The spinless Salpeter equation for two quarks of mass 0.25 GeV in the smeared Cornell potential

In the continuum in three dimensions (ħ = c = 1, r in GeV⁻¹), H = 2√(p² + 0.0625) + V(r), with V = −0.6 erf(2r)/r + 0.18r. Bound the lowest level E for ℓ = 0, 1 and 2. Gaps are relative to the kinetic energy, without the rest mass.

Bounds are rounded outwards (lower ones down, upper ones up). Gaps and other percentages come from the printed numbers.

Two local substitutes for the root give lower bounds. One is Herbst's inequality, which in the sector ℓ is |p| ≥ C/r with C = 2Γ(ℓ/2 + 1)²/Γ(ℓ/2 + ½)². It's applied after √(p² + 0.0625) ≥ s|p| + 0.25√(1 − s²) for any s in [0, 1]. The other uses that the square root is operator monotone: for any φ(r), 0.0625 + p² ≥ M = 0.0625 + φ′ + (2ℓ + 2)φ/r − φ², so H ≥ V + 2√M if M ≥ 0. From above, the root lies below each tangent (0.0625 + p² + μ²)/(2μ), which gives a Schrödinger operator, and Ritz's method can take it exactly in momentum space. All bounds are proved in interval arithmetic. Brackets show the gap to the best bound on the other side.

For ℓ = 0, where the kinetic energy is about 0.549 (uncertified):
- With C = 2/π and s = 0.85, V + 1.7C/r ≥ 0.5892, with its minimum at r ≈ 1.6, and the mass adds about 0.2634, so E ≥ 0.852 (74%).
- φ = 5/(10 + r) gives M = 0.0625 + 10/(r(10 + r)) − 30/(10 + r)² and E ≥ 1.082 (33%), tightest at r ≈ 2.6.
- φ = 2.2/(10 + r) + 0.14r e^(−0.2r) gives M = 0.0625 + 0.42e^(−0.2r) − 0.028r e^(−0.2r) + 4.4/(r(10 + r)) − 0.0196r²e^(−0.4r) − 0.616r e^(−0.2r)/(10 + r) − 7.04/(10 + r)² and E ≥ 1.200 (11%), tightest at r ≈ 0.72 and 3.4.
- The best φ solves a Klein–Gordon problem: a validated node count shows 0.0625 + p² ≥ max(1.225 − V, 0)²/4, so E ≥ 1.225 (6.6%).
- The nonrelativistic tangent μ = 0.25 adds 0.5 to the level of p²/0.25 + V, at most 0.9987, so E ≤ 1.499 (50%).
- The tangent μ = 0.52 adds about 0.6402 to the level of p²/0.52 + V, at most 0.6868, so E ≤ 1.327 (19%).
- The radial function e^(−0.53r) has ⟨V⟩ ≈ 0.2068 and ⟨p²⟩ = 0.2809, so Jensen's inequality would put its kinetic term below 1.1721. Its momentum density, ∝ p²/(p² + 0.2809)⁴, gives about 1.0584, so E ≤ 1.266 (7.5%).
- Polynomials of 4, 6 and 8 terms times e^(−r) give E ≤ 1.26122, 1.26099 and 1.26099 (1.3 s).
So 1.225 ≤ E ≤ 1.26099, a gap of 6.6%. The last Ritz step gained under 0.1% of that.

For ℓ = 1, where the kinetic energy is about 0.670 (uncertified):
- With C = π/2 and s = 0.88, V + 1.76C/r ≥ 1.2484, with its minimum at r ≈ 3.5, and the mass adds about 0.2375, so E ≥ 1.485 (43%).
- φ = 11/(20 + r) gives M = 0.0625 + 44/(r(20 + r)) − 132/(20 + r)² and E ≥ 1.649 (19%), tightest at r ≈ 3.9.
- φ = 15.9/(20 + r) − 0.9r/(1 + r²) gives M = 0.0625 + 63.6/(r(20 + r)) − 4.5/(1 + r²) − 268.71/(20 + r)² + 28.62r/((20 + r)(1 + r²)) + 0.99r²/(1 + r²)² and E ≥ 1.717 (8.6%), tightest at r ≈ 4.1.
- The best φ gives E ≥ 1.757 (2.6%).
- The nonrelativistic tangent μ = 0.25 adds 0.5 to the level of p²/0.25 + V, at most 1.5897, so E ≤ 2.090 (50%).
- The tangent μ = 0.59 adds about 0.6959 to the level of p²/0.59 + V, at most 1.1273, so E ≤ 1.824 (10%).
- The radial function r e^(−0.58r) has ⟨V⟩ ≈ 0.6022 and ⟨p²⟩ = 0.3364, so Jensen's inequality would put its kinetic term below 1.2632. Its momentum density, ∝ p⁴/(p² + 0.3364)⁶, gives about 1.1805, so E ≤ 1.783 (3.9%).
- Polynomials of 4, 6 and 8 terms times r e^(−0.8r) give E ≤ 1.77436, 1.77430 and 1.77430 (1.3 s).
So 1.757 ≤ E ≤ 1.77430, a gap of 2.6%. The last Ritz step gained under 0.1% of that.

For ℓ = 2, where the kinetic energy is about 0.803 (uncertified):
- With C = 8/π and s = 0.91, V + 1.82C/r ≥ 1.7043, with its minimum at r ≈ 4.7, and the mass adds about 0.2073, so E ≥ 1.911 (30%).
- φ = 14/(20 + r) gives M = 0.0625 + 84/(r(20 + r)) − 210/(20 + r)² and E ≥ 2.041 (14%), tightest at r ≈ 5.2.
- φ = 6/(20 + r) + 0.094r e^(−0.1r) gives M = 0.0625 + 0.658e^(−0.1r) − 0.0094r e^(−0.1r) − 0.008836r²e^(−0.2r) + 36/(r(20 + r)) − 1.128r e^(−0.1r)/(20 + r) − 42/(20 + r)² and E ≥ 2.099 (6.5%), tightest at r ≈ 4.8.
- The best φ gives E ≥ 2.140 (1.4%).
- The nonrelativistic tangent μ = 0.25 adds 0.5 to the level of p²/0.25 + V, at most 2.0663, so E ≤ 2.567 (53%).
- The tangent μ = 0.65 adds about 0.7462 to the level of p²/0.65 + V, at most 1.4474, so E ≤ 2.194 (6.7%).
- The radial function r² e^(−0.65r) has ⟨V⟩ ≈ 0.8392 and ⟨p²⟩ = 0.4225, so Jensen's inequality would put its kinetic term below 1.3929. Its momentum density, ∝ p⁶/(p² + 0.4225)⁸, gives about 1.3216, so E ≤ 2.161 (2.6%).
- Polynomials of 4, 6 and 8 terms times r² e^(−r) give E ≤ 2.15117, 2.15116 and 2.15115 (1.3 s).
So 2.140 ≤ E ≤ 2.15115, a gap of 1.4%. The last Ritz step gained under 0.1% of that.

The step from ℓ = 0 to ℓ = 1 is therefore between 0.496 and 0.550 GeV.